Error bounds on the spatial extent of SeH

SeH has a bond of 1.47 Å, with z pointing from Se to H. Ĥ is the Coulomb Hamiltonian of 7 electrons (28 more are frozen) in 9 orbitals: 7σ² 8σ² 4π³ of Hartree–Fock (ROHF) in cc-pVTZ, and the 5 virtual combinations with the largest summed exchange integrals with them. Its rounded integrals define a finite-basis problem, not the continuum one. Energies are in mEh, with totals counted from E(ROHF) = −2400.450 Eh. The spin-averaged Fock levels are 7σ −890 (84% on Se), 8σ −512 (66% on Se), 4π −363/−210, 9σ 608, 5π 925/929 and 2δ 954. Percentages are uncertified weights of orbitals on atoms and, below, of vectors in excitations i → a of the ROHF determinant (only the largest are listed).

ψ is the lowest of 1512 ²B₂ states (in C₂v), and A is the spatial extent, Σr² over the 7 active electrons, about the centre of nuclear charge (in a₀²). Operators are projected on these states. Enclose ⟨A⟩ in ψ from the means E, a and standard deviations σ, Δ of Ĥ, A in trial states φ: Ritz vectors in the Hartree–Fock determinant's Krylov spaces. A sharp floor under the second level may be used. Bounds are rounded outwards. Widths are taken from the printed bounds; other table entries, intermediate steps and diagnostics use unrounded values.

As an exception, ratios quoted in the text come from the printed numbers. Bounds on sin θ and the margin after ± are rounded up, and the worst-case cos θ down.

The one-electron matrix of A has the rounded eigenvalues 3.7, 3.71, 3.72, 4, 4.06, 4.68, 6.18, 6.55, 7.75. Filling the unrounded ones from either end with 4 up spins and 3 down spins gives A₋ = 26.2 ≤ A ≤ A₊ = 45.7. Shell by shell, ROHF gives 2×4.443 (7σ) + 2×6.783 (8σ) + 3×6.341 (4π) ≈ 41.48. The determinant's Δ² = 2×1.11² (8σ → 9σ) + 2×0.942² (7σ → 9σ) + 2×0.461² (4π → 5π) + 0.397² (4π → 5π) + … ≈ 2.21², and its σ² = 365² is 15% 4π² → 2δ², 14% 8σ 4π → 9σ 5π and 14% 8σ 4π → 5π 2δ. The second ²B₂ level (93% 8σ → 9σ), rounded down, is β = 622. A verified Cholesky factorization of Ĥ − β plus a rank-one term proves that only ψ lies below it (this step needs the whole matrix, and is not timed below).

Write ψ = φ cos θ + χ sin θ, with χ ⊥ φ. Any admixture of levels above β adds to the spread of φ's energy, so (Temple, Eckart) tan θ ≤ σ/(β − E), which for Krylov 2 is 99.07/(622 + 59.6): at worst, sin θ = 0.1439 and cos θ = 0.9895. If B ⪰ 0 has mean b in φ, Cauchy–Schwarz gives ⟨B⟩ ≥ ⟨ψ|B|φ⟩²/b ≥ (b cos θ − Δ sin θ)²/b for a positive bracket (Weinhold). Here a = 41.38 and Δ = 2.132. For B = A − 26.2 the bracket is 15.18×0.9895 − 2.132×0.1439 = 14.71, so ⟨A⟩ ≥ 26.2 + 14.71²/15.18 ≈ 40.4. For B = 45.7 − A the bracket is 4.32×0.9895 − 2.132×0.1439 = 3.97, so ⟨A⟩ ≤ 45.7 − 3.97²/4.32 ≈ 42.1. Without Δ, the bound a ± (A₊ − A₋) sin θ = 41.38 ± 2.81 is 3.3 times as wide.

The same steps for each trial state, with the milliseconds taken to find it, give:
φ | dimension | ms | E | σ | a | Δ | sin θ ≤ | lower | upper
ROHF | 1 | <0.1 | 0.0 | 365 | 41.48 | 2.21 | 0.506 | 35.7 | 44.2
Krylov 2 | 2 | 4 | −59.6 | 99.1 | 41.38 | 2.13 | 0.144 | 40.4 | 42.1
Krylov 4 | 4 | 8 | −63.3 | 19.8 | 41.36 | 2.11 | 0.0289 | 41.22 | 41.49
Krylov 6 | 6 | 12 | −63.4 | 4.90 | 41.356 | 2.11 | 0.00715 | 41.324 | 41.387
Krylov 8 | 8 | 17 | −63.5 | 1.81 | 41.354 | 2.11 | 0.00265 | 41.342 | 41.365
Krylov 12 | 12 | 25 | −63.5 | 0.162 | 41.3537 | 2.11 | 0.000236 | 41.3526 | 41.3547
Krylov 16 | 16 | 34 | −63.5 | 0.0107 | 41.35371 | 2.11 | 1.57×10⁻⁵ | 41.35364 | 41.35378

The ROHF value, 41.476131, is first excluded by Krylov 6, and Krylov 16 proves that correlation in this space lowers ⟨A⟩ by 0.12235 to 0.12250 a₀². The width at Krylov 16 is 0.11% of 0.122, the distance from ROHF's 41.476 to the uncertified true 41.354.

Diagonalization (uncertified) gives E₀ = −63.46 and ⟨A⟩ = 41.353715, and locates the slack. For some of the trial states, the table compares the bound on sin θ that an exact E₀ would allow with the true value, and then shows what the error χ is made of and how much it changes ⟨A⟩:
φ | E − E₀ | Eckart's √((E − E₀)/(β − E₀)) | true sin θ | χ | unsigned cosine of χ and (A − a)φ | linear term, sin 2θ ⟨χ, Aφ⟩ | ⟨A⟩ − a
Krylov 2 | 3.9 | 0.076 | 0.045 | 47% doubles | 0.12 | −0.024 | −0.029
Krylov 4 | 0.15 | 0.015 | 0.0099 | 63% singles | 0.14 | −0.0058 | −0.0061
Krylov 6 | 0.013 | 0.0043 | 0.0035 | 83% singles | 0.15 | −0.0021 | −0.0022
Krylov 8 | 0.0015 | 0.0015 | 0.0012 | 83% singles | 0.0023 | 1.1×10⁻⁵ | 8.0×10⁻⁶

At Krylov 4, the bound on sin θ is 2.9 times the truth: it allows for an error only 685 above E₀, while the root-mean-square excitation is 1990.

With Krylov 16's sin θ ≤ 1.57×10⁻⁵, other observables are bounded too:
observable | range | ROHF | a | Δ | lower | upper
kinetic energy, ½Σp² over the 7 active electrons (in Eh) | [13, 30] | 15.026 | 15.144886 | 1.52 | 15.144838 | 15.144934
quadrupole moment Θ_zz, ½Σq(3z² − r²) over all charges q, about the centre of nuclear charge (in ea₀²) | [−12, 15.4] | 1.9124 | 1.97934 | 3.36 | 1.97923 | 1.97945

Varying Se–H, with new orbitals, Krylov 16 gives:
Se–H | β − E | σ | sin θ ≤ | range | a | Δ | lower | upper
1.30 Å | 847 | 0.00710 | 8.39×10⁻⁶ | [26.2, 42.6] | 39.548386 | 1.23 | 39.548365 | 39.548407
1.47 Å | 685 | 0.0107 | 1.57×10⁻⁵ | [26.2, 45.7] | 41.35371 | 2.11 | 41.35364 | 41.35378
1.70 Å | 515 | 0.0348 | 6.77×10⁻⁵ | [26.2, 50.4] | 44.04970 | 3.46 | 44.04922 | 44.05017
2.00 Å | 361 | 0.151 | 0.000418 | [26.2, 57.4] | 48.0304 | 5.36 | 48.0259 | 48.0350
2.40 Å | 238 | 0.608 | 0.00256 | [26.1, 68.3] | 54.155 | 7.96 | 54.114 | 54.197

So ⟨A⟩ rises at each step from 1.30 Å to 2.40 Å.